Kerr modes with hopping on the complete bipartite graph of 2 + 3 sites

The a are boson annihilation operators, with no limit on the numbers n = a†a. Enclose the lowest eigenvalue E₀ of
  (a) H = −2a₁†a₁ − 2a₂†a₂ + 3a₁†²a₁² + 3a₂†²a₂² + 2a₃†²a₃² + 2a₄†²a₄² + 2a₅†²a₅² − (2a₃†a₁ + 2a₄†a₁ + 2a₅†a₁ + 12a₁² + 2a₃†a₂ + 2a₄†a₂ + 2a₅†a₂ + 12a₂² + 12a₃² + 12a₄² + 12a₅² + h.c.)
  (b) H = 4a₁†a₁ − 8a₄†a₄ + 4a₅†a₅ + a₁†²a₁² + 2a₂†²a₂² + 3a₃†²a₃² + 2a₄†²a₄² + 2a₅†²a₅² − (6a₃†a₁ + 4a₄†a₁ + 4a₅†a₁ + 8a₁² + 2a₃†a₂ + 4a₄†a₂ + 2a₅†a₂ + 2a₂² + 3a₃² + 3a₄² + 8a₅² + h.c.)
  (c) H = a₁†²a₁² + a₂†²a₂² + a₃†²a₃² + a₄†²a₄² + a₅†²a₅² − (a₃†a₁ + a₄†a₁ + a₅†a₁ + 4a₁² + a₃†a₂ + a₄†a₂ + a₅†a₂ + 4a₂² + 6a₃² + 6a₄² + 6a₅² + h.c.)

Bounds are rounded outwards (lower ones down, upper ones up). Percentages come from the rounded numbers as printed.

(a) With |A|² = A†A, put each term that changes the n's into a square:
  2|a₁ − a₃|² = 2a₁†a₁ + 2a₃†a₃ − (2a₃†a₁ + h.c.)
  2|a₁ − a₄|² = 2a₁†a₁ + 2a₄†a₄ − (2a₄†a₁ + h.c.)
  2|a₁ − a₅|² = 2a₁†a₁ + 2a₅†a₅ − (2a₅†a₁ + h.c.)
  2|a₂ − a₃|² = 2a₂†a₂ + 2a₃†a₃ − (2a₃†a₂ + h.c.)
  2|a₂ − a₄|² = 2a₂†a₂ + 2a₄†a₄ − (2a₄†a₂ + h.c.)
  2|a₂ − a₅|² = 2a₂†a₂ + 2a₅†a₅ − (2a₅†a₂ + h.c.)
  (12/5)|−5 + a₁²|² = 60 + (12/5)a₁†²a₁² − (12a₁² + h.c.)
  (12/5)|−5 + a₂²|² = 60 + (12/5)a₂†²a₂² − (12a₂² + h.c.)
  (12/7)|−7 + a₃²|² = 84 + (12/7)a₃†²a₃² − (12a₃² + h.c.)
  (12/7)|−7 + a₄²|² = 84 + (12/7)a₄†²a₄² − (12a₄² + h.c.)
  (12/7)|−7 + a₅²|² = 84 + (12/7)a₅†²a₅² − (12a₅² + h.c.)
Since a†²a² = n(n − 1), what is left is −372 and a function of each whole number n:
  (3/5)n₁(n₁ − 1) − 8n₁ ≥ −154/5, at n₁ = 7
  (3/5)n₂(n₂ − 1) − 8n₂ ≥ −154/5, at n₂ = 7
  (2/7)n₃(n₃ − 1) − 4n₃ ≥ −16, at n₃ = 7
  (2/7)n₄(n₄ − 1) − 4n₄ ≥ −16, at n₄ = 7
  (2/7)n₅(n₅ − 1) − 4n₅ ≥ −16, at n₅ = 7
The squares are nonnegative, so adding all this gives E₀ ≥ −2408/5 = −481.6.

For an upper bound, take coherent states with α = (2.4, 2.4, 2.6, 2.6, 2.6), which replace each a and a† by its α. Then ⟨H⟩ = −2·5.76 − 2·5.76 + 3·33.1776 + 3·33.1776 + 2·45.6976 + 2·45.6976 + 2·45.6976 − 4·6.24 − 4·6.24 − 4·6.24 − 24·5.76 − 4·6.24 − 4·6.24 − 4·6.24 − 24·5.76 − 24·6.76 − 24·6.76 − 24·6.76 = −462.7488.

Hence −481.6 ≤ E₀ ≤ −462.7488, a gap of 4.1% of the trial energy's depth below the vacuum (at 0).

(b) Take
  (2/5)|3a₁ − 5a₃|² = (18/5)a₁†a₁ + 10a₃†a₃ − (6a₃†a₁ + h.c.)
  (2/3)|2a₁ − 3a₄|² = (8/3)a₁†a₁ + 6a₄†a₄ − (4a₄†a₁ + h.c.)
  (2/3)|2a₁ − 3a₅|² = (8/3)a₁†a₁ + 6a₅†a₅ − (4a₅†a₁ + h.c.)
  2|a₂ − a₃|² = 2a₂†a₂ + 2a₃†a₃ − (2a₃†a₂ + h.c.)
  (1/3)|4a₂ − 3a₄|² = (16/3)a₂†a₂ + 3a₄†a₄ − (4a₄†a₂ + h.c.)
  2|a₂ − a₅|² = 2a₂†a₂ + 2a₅†a₅ − (2a₅†a₂ + h.c.)
  (8/11)|−11 + a₁²|² = 88 + (8/11)a₁†²a₁² − (8a₁² + h.c.)
  (2/3)|−3 + a₂²|² = 6 + (2/3)a₂†²a₂² − (2a₂² + h.c.)
  |−3 + a₃²|² = 9 + a₃†²a₃² − (3a₃² + h.c.)
  (1/2)|−6 + a₄²|² = 18 + (1/2)a₄†²a₄² − (3a₄² + h.c.)
  (8/5)|−5 + a₅²|² = 40 + (8/5)a₅†²a₅² − (8a₅² + h.c.)
What is left is −161 and
  (3/11)n₁(n₁ − 1) − (74/15)n₁ ≥ −818/33, at n₁ = 10
  (4/3)n₂(n₂ − 1) − (28/3)n₂ ≥ −64/3, at n₂ = 4
  2n₃(n₃ − 1) − 12n₃ ≥ −24, at n₃ = 3
  (3/2)n₄(n₄ − 1) − 17n₄ ≥ −57, at n₄ = 6
  (2/5)n₅(n₅ − 1) − 4n₅ ≥ −12, at n₅ = 5
So E₀ ≥ −9904/33 ≥ −300.1213.

For an upper bound, take coherent states with α = (3.2, 1.8, 1.8, 2.4, 2.2). Then ⟨H⟩ = 4·10.24 − 8·5.76 + 4·4.84 + 104.8576 + 2·10.4976 + 3·10.4976 + 2·33.1776 + 2·23.4256 − 12·5.76 − 8·7.68 − 8·7.04 − 16·10.24 − 4·3.24 − 8·4.32 − 4·3.96 − 4·3.24 − 6·3.24 − 6·5.76 − 16·4.84 = −273.688.

Hence −300.1213 ≤ E₀ ≤ −273.688, a gap of 9.7% of the trial energy's depth below the vacuum (at 0).

(c) Take
  |a₁ − a₃|² = a₁†a₁ + a₃†a₃ − (a₃†a₁ + h.c.)
  |a₁ − a₄|² = a₁†a₁ + a₄†a₄ − (a₄†a₁ + h.c.)
  |a₁ − a₅|² = a₁†a₁ + a₅†a₅ − (a₅†a₁ + h.c.)
  |a₂ − a₃|² = a₂†a₂ + a₃†a₃ − (a₃†a₂ + h.c.)
  |a₂ − a₄|² = a₂†a₂ + a₄†a₄ − (a₄†a₂ + h.c.)
  |a₂ − a₅|² = a₂†a₂ + a₅†a₅ − (a₅†a₂ + h.c.)
  (2/3)|−6 + a₁²|² = 24 + (2/3)a₁†²a₁² − (4a₁² + h.c.)
  (2/3)|−6 + a₂²|² = 24 + (2/3)a₂†²a₂² − (4a₂² + h.c.)
  (6/7)|−7 + a₃²|² = 42 + (6/7)a₃†²a₃² − (6a₃² + h.c.)
  (6/7)|−7 + a₄²|² = 42 + (6/7)a₄†²a₄² − (6a₄² + h.c.)
  (6/7)|−7 + a₅²|² = 42 + (6/7)a₅†²a₅² − (6a₅² + h.c.)
What is left is −174 and
  (1/3)n₁(n₁ − 1) − 3n₁ ≥ −25/3, at n₁ = 5
  (1/3)n₂(n₂ − 1) − 3n₂ ≥ −25/3, at n₂ = 5
  (1/7)n₃(n₃ − 1) − 2n₃ ≥ −8, at n₃ = 7
  (1/7)n₄(n₄ − 1) − 2n₄ ≥ −8, at n₄ = 7
  (1/7)n₅(n₅ − 1) − 2n₅ ≥ −8, at n₅ = 7
So E₀ ≥ −644/3 ≥ −214.6667.

For an upper bound, take coherent states with α = (2.5, 2.5, 2.5, 2.5, 2.5). Then ⟨H⟩ = 39.0625 + 39.0625 + 39.0625 + 39.0625 + 39.0625 − 2·6.25 − 2·6.25 − 2·6.25 − 8·6.25 − 2·6.25 − 2·6.25 − 2·6.25 − 8·6.25 − 12·6.25 − 12·6.25 − 12·6.25 = −204.6875.

Hence −214.6667 ≤ E₀ ≤ −204.6875, a gap of 4.9% of the trial energy's depth below the vacuum (at 0).